18 + 7 + 2 unequal charges on the sphere S² with the logarithmic repulsion −ln r

27 classical particles lie on the unit sphere in ℝ³: 18 of kind A with charge q = 1, 7 of kind B with charge q = 3 and 2 of kind C with charge q = 4. A pair at chord distance r has the energy qq′ times −ln r. Enclose the lowest total energy E₀.

Bounds are rounded outwards (lower ones down, upper ones up). Unless stated otherwise, gaps come from the printed bounds.

With t = x·y = 1 − r²/2, two unit charges have f(t) = −½ ln(2 − 2t). The zonal polynomials of S² are P₁ = t, P₂ = (3t² − 1)/2, P₃ = (5t³ − 3t)/2, P₄ = (35t⁴ − 30t² + 3)/8, … By the addition theorem, Σ_ij z_i z_j P_k(t_ij) ≥ 0 for any weights z.

First take z = q. Then any h = Σ c_k P_k ≤ f with c₁, c₂, … ≥ 0 gives E₀ ≥ [2209c₀ − 113h(1)]/2, as Σq = 47 and Σq² = 113. That is the Delsarte–Yudin problem for M = 2209/113 ≈ 19.549 equal particles. If their low multipoles vanished, a particle's partners would have Σ t^j = M⟨t^j⟩ − 1, with the uniform average ⟨t^j⟩, that is −1, 5.5162, −1, 2.9097, −1, 1.7927, … The best h of degree m touches f at the nodes t of their Gauss or Radau rule, with weights w, and proves 56.5 Σ w f. The table uses the unrounded t and w.
m | t (w) | f(t) | lower bound
1 | −0.054 (18.55) | −0.3728 | −390.8
2 | −1 (4.59), 0.257 (13.96) | −0.6931, −0.1978 | −335.9
3 | −0.607 (9.1), 0.478 (9.45) | −0.5838, −0.02110 | −311.4
4 | −1 (1.98), −0.349 (9.22), 0.572 (7.35) | −0.6931, −0.4964, 0.07811 | −303.80
5 | −0.802 (4.78), −0.113 (7.87), 0.630 (5.9) | −0.6411, −0.3999, 0.1509 | −300.62
6 | −1 (0.95), −0.662 (5.24), −0.012 (6.95), 0.648 (5.4) | −0.6931, −0.6005, −0.3525, 0.1755 | −299.96

A single h touches f at the same t for all pairs, whatever their charges. Instead give pairs of the kinds a and b their own h_ab = c_ab + Σ G_k[a, b] P_k ≤ f. If the matrices G_k are positive semidefinite, each multipole term T_k = ½ Σ_ij q_i q_j G_k[a_i, a_j] P_k(t_ij) is nonnegative, and E is a constant plus Σ_pairs qq′(f − h_ab) + Σ T_k. A certificate of degree 3, checked in interval arithmetic, is
h_AA = −0.24533 + 0.6453 P₁ + 0.2517 P₂ + 0.1124 P₃
h_AB = −0.24635 + 0.6259 P₁ + 0.2309 P₂ + 0.0863 P₃
h_AC = −0.24797 + 0.6161 P₁ + 0.2199 P₂ + 0.0756 P₃
h_BB = −0.24987 + 0.6073 P₁ + 0.2119 P₂ + 0.0664 P₃
h_BC = −0.25231 + 0.5976 P₁ + 0.2017 P₂ + 0.0582 P₃
h_CC = −0.2551 + 0.5883 P₁ + 0.1922 P₂ + 0.0511 P₃
The G_k pass an exact positivity test, with determinants 1.1×10⁻⁸, 1.5×10⁻⁹, 1.2×10⁻⁹. The constant is qq′c_ab for each pair, less ½q² Σ_k G_k[a, a] for each particle:
E₀ ≥ 153 × (−0.24533) + 378 × (−0.24635) + 144 × (−0.24797) + 189 × (−0.24987) + 168 × (−0.25231) + 16 × (−0.2551) − 9 × 1.0094 − 31.5 × 0.8856 − 16 × 0.8316 = −310.34518.

Semidefinite programs give the best certificates. The middle columns are the dual optimum's nearest shell with at least 0.05 partners, as t (partners), and are uncertified.
degree | A around A | A around B | A around C | B around B | B around C | C around C | lower bound | seconds
1 | 0.009 (17) | −0.036 (18) | −0.06 (18) | −0.083 (6) | −0.108 (7) | −0.134 (1) | −390.4 | 0.1
2 | 0.345 (13.49) | 0.282 (13.38) | 0.248 (12.15) | 0.214 (4.52) | 0.178 (5.51) | 0.139 (1) | −335.3 | 0.1
3 | 0.587 (9.96) | 0.507 (8.59) | 0.46 (7.04) | 0.42 (2.88) | 0.371 (5.04) | 0.32 (0.14) | −310.31 | 0.1
6 | 0.811 (5.08) | 0.681 (3.9) | 0.598 (5.92) | 0.548 (2.89) | 0.463 (2.25) | 0.377 (1) | −297.45 | 0.3
9 | 0.848 (2.82) | 0.712 (4.89) | 0.658 (4.55) | 0.539 (1.94) | 0.478 (1.91) | 0.413 (1) | −296.404 | 0.5
15 | 0.851 (2.58) | 0.721 (4.37) | 0.661 (5.69) | 0.559 (1.9) | 0.487 (1.6) | 0.412 (0.39) | −296.2607 | 0.99
24 | 0.851 (2.48) | 0.721 (4.55) | 0.661 (5.65) | 0.559 (1.77) | 0.487 (1.61) | 0.412 (0.4) | −296.2601 | 2.2

The best of 800 numerical descents (point group C1) has its nearest pairs in these ranges (up to four in a row).
pairs | t (partners) | energy of all such pairs
A around A | 0.88 to 0.81 (2.89), 0.75 (0.11), 0.61 to 0.59 (0.22), 0.53 to 0.26 (2.44) | −34.58756
A around B | 0.75 to 0.67 (4.29), 0.44 to 0.17 (4.29), 0.07 to −0.31 (3.71), −0.37 to −0.97 (5.71) | −94.73301
A around C | 0.7 to 0.66 (3.5), 0.44 (0.5), 0.33 to 0.25 (2.5), 0.18 to 0.12 (2.5) | −41.62194
B around B | 0.57 to 0.55 (1.43), 0.16 to 0.13 (0.57), 0.03 (0.29), −0.03 to −0.04 (0.57) | −65.63240
B around C | 0.53 to 0.46 (3), −0.03 (0.5), −0.3 to −0.35 (1), −0.41 to −0.47 (1.5) | −50.89119
C around C | −0.48 (1) | −8.70357
So −296.2601 ≤ E₀ ≤ −296.1696. Relative to the correlation energy (the 93.75 saved over random positions), the gap is 4.0% with a single h of degree 6, and with matrices 101% at degree 1, 42% at 2, 15% at 3, 1.4% at 6, 0.25% at 9, 0.097% at 15 and 0.097% at 24.

From unrounded values, the last gap comes from f − h on AB pairs (17%), f − h on AA pairs (17%), f − h on AC pairs (8%), T₉ (8%) and other terms, each no larger (50% in all). In the degree-24 certificate, the top eigenvectors of G₁, G₂, …, times the charges, weight a C 3.74, 3.25, 2.56, 1.73, 0.85, −0.02, −0.77, −1.34 times as much as an A, against the charge ratio 4.